Delsarte–Yudin and Cohn–Woo three-point bounds for 21 axes on ℝP⁵ with the long-range repulsion −r^(3/2)

N = 21 undirected axes in ℝ⁶ act as classical particles. Two at an angle θ have the distance r = sin θ. The energy E sums −r^(3/2) over all 210 pairs, and E₀ is its minimum.

Bounds are rounded outwards (lower ones down, upper ones up). The percentages that pairs and triples leave or close come from the printed bounds.

With t = cos²θ, a pair has f(t) = −(1 − t)^(3/4). The zonal polynomials of ℝP⁵ are P₁ = (6t − 1)/5, P₂ = (80t² − 48t + 3)/35, P₃ = (112t³ − 120t² + 30t − 1)/21, P₄ = (2304t⁴ − 3584t³ + 1680t² − 240t + 5)/165, … By the addition theorem, each structure factor S_k = 1 + (2/21) Σ_pairs P_k(t) is a sum of squares. For h = Σ c_k P_k,
E = 220.5 c₀ − 10.5 h(1) + Σ_pairs (f − h) + 10.5 Σ_(k≥1) c_k S_k,
so E₀ ≥ 220.5 c₀ − 10.5 h(1) if h ≤ f and c₁, c₂, … ≥ 0.

Where should h touch f? The uniform moments are ⟨t^j⟩ = 1/6, 1/16, … If S₁ to S_m vanished, a particle's 20 partners would have Σ t^j = 21⟨t^j⟩ − 1 = 5/2, 5/16, … up to j = m. Rule m, the Gauss or Radau quadrature for these sums, puts w partners at each root t of a polynomial. As f's derivatives are nonnegative, its Hermite interpolant there is an h ≤ f. Each has c_k ≥ 0, and proves E₀ ≥ 10.5 Σ w f. The last column is the rule's own 1 + Σ w P_(m+1)(t), which no real configuration can make negative. All entries are calculated from the unrounded t and w.
m | polynomial | t (w) | f(t) | lower bound | S_(m+1)
1 | 8t − 1 | 1/8 (20) | −0.9047 | −189.9877 | 0
The rule for m = 2 is the same. Rule 1 has S₃ = 2.0, S₄ = 0.37, S₅ = 1.2, S₆ = 1.1, S₇ = 0.77, and nothing negative up to k = 12, so by duality those degrees add nothing.

The tangent at t = 0.12 is, to 6 decimals,
h = −0.908578 + 0.774356(t − 0.12)
= −1.0015 + 0.774356t
= −0.872441 + 0.645297 P₁.
Here f − h = (t − 0.12)² f⁽²⁾(ξ)/2 ≥ 0, h(1) = −0.227144 and E₀ ≥ −189.989.

Rule 1 needs equiangular axes with Σ_z (x·z)(z·y) = (7/2) x·y. Among the 19 triangles on a pair, positive minus negative products of cosines would number (3/2)/√t = 4.2426, so 11.6213 would be positive, which isn't an integer. About one particle, each of its partners would see others at azimuthal cosines 0.261 (×11.621), −0.547 (×7.379), so (from the unrounded values) their structure factors on S⁴ would start 0, 0, 0, 0, 2.69, 1.67, −0.24, first negative at k = 7.

For three distinct particles x, y, z let u = x·y, v = x·z, p = y·z − uv and q = (1 − u²)(1 − v²). The zonal polynomials of the azimuths about x become Q₀ = 1, Q₁ = p, Q₂ = (5p² − q)/4, Q₃ = (7p³ − 3pq)/4, Q₄ = (21p⁴ − 14p²q + q²)/8, Q₅ = (33p⁵ − 30p³q + 5pq²)/8, … Averaged over triples, for i, j of the parity of k, M_k[i, j] = 19⟨u^i v^j Q_k⟩ + ⟨u^(i+j) (1 − u²)^k⟩ is positive semidefinite, by the same addition theorem, and the Gram determinant requires q ≥ p². A semidefinite program adds this up to total degree D, and interval arithmetic verifies its bound.
D | moments | nearest shells t (w) with w > 0.06, uncertified | lower bound | seconds
8 | 14 | 0.13 (20) | no gain | 0.07
12 | 33 | 0.13 (20) | no gain | 0.1
16 | 63 | 0 (1), 0.13 (19) | −189.9696 | 1.3
20 | 107 | 4×10⁻⁵ (1), 0.13 (19) | no gain | 3.2

The best of 1000 numerical descents has, numerically, the same distances around every particle. Its pairs lie at t = 0.090 (×105), 4/25 (×105), where f = −0.9317, −0.8774 (at the unrounded t). Its verified energy gives −189.9696 ≤ E₀ ≤ −189.9591. Random positions average −182.100, so the correlation energy (the amount that the upper bound saves) is 7.859. Pairs alone leave 0.36% of the correlation energy. Triples close 0% of that at D = 8, 0% at D = 12, 63.3% at D = 16 and 63.3% at D = 20, leaving 0.13%.

At D = 16 the gain over pairs (uncertified) falls to 64% without M₁. It stays above 95% without any one of q ≥ p², M₀, M₂, M₃, M₄ and M₅. These tests don't cover the other constraints. S₁ to S₃ are 0, 0.038, 2.0 in the relaxed optimum (where 0 means under 10⁻⁴) and 0, 0.056, 2.0 in the trial. On the trial, the certificate's slack comes from pairs off the contacts (44%), penalized triangles (37%), M₇ (19%) and smaller terms (under 1%). No pair's slack can exceed the gap, so interval bounds on it show that a ground state has every r in [0, 0.18] or [0.39, 1].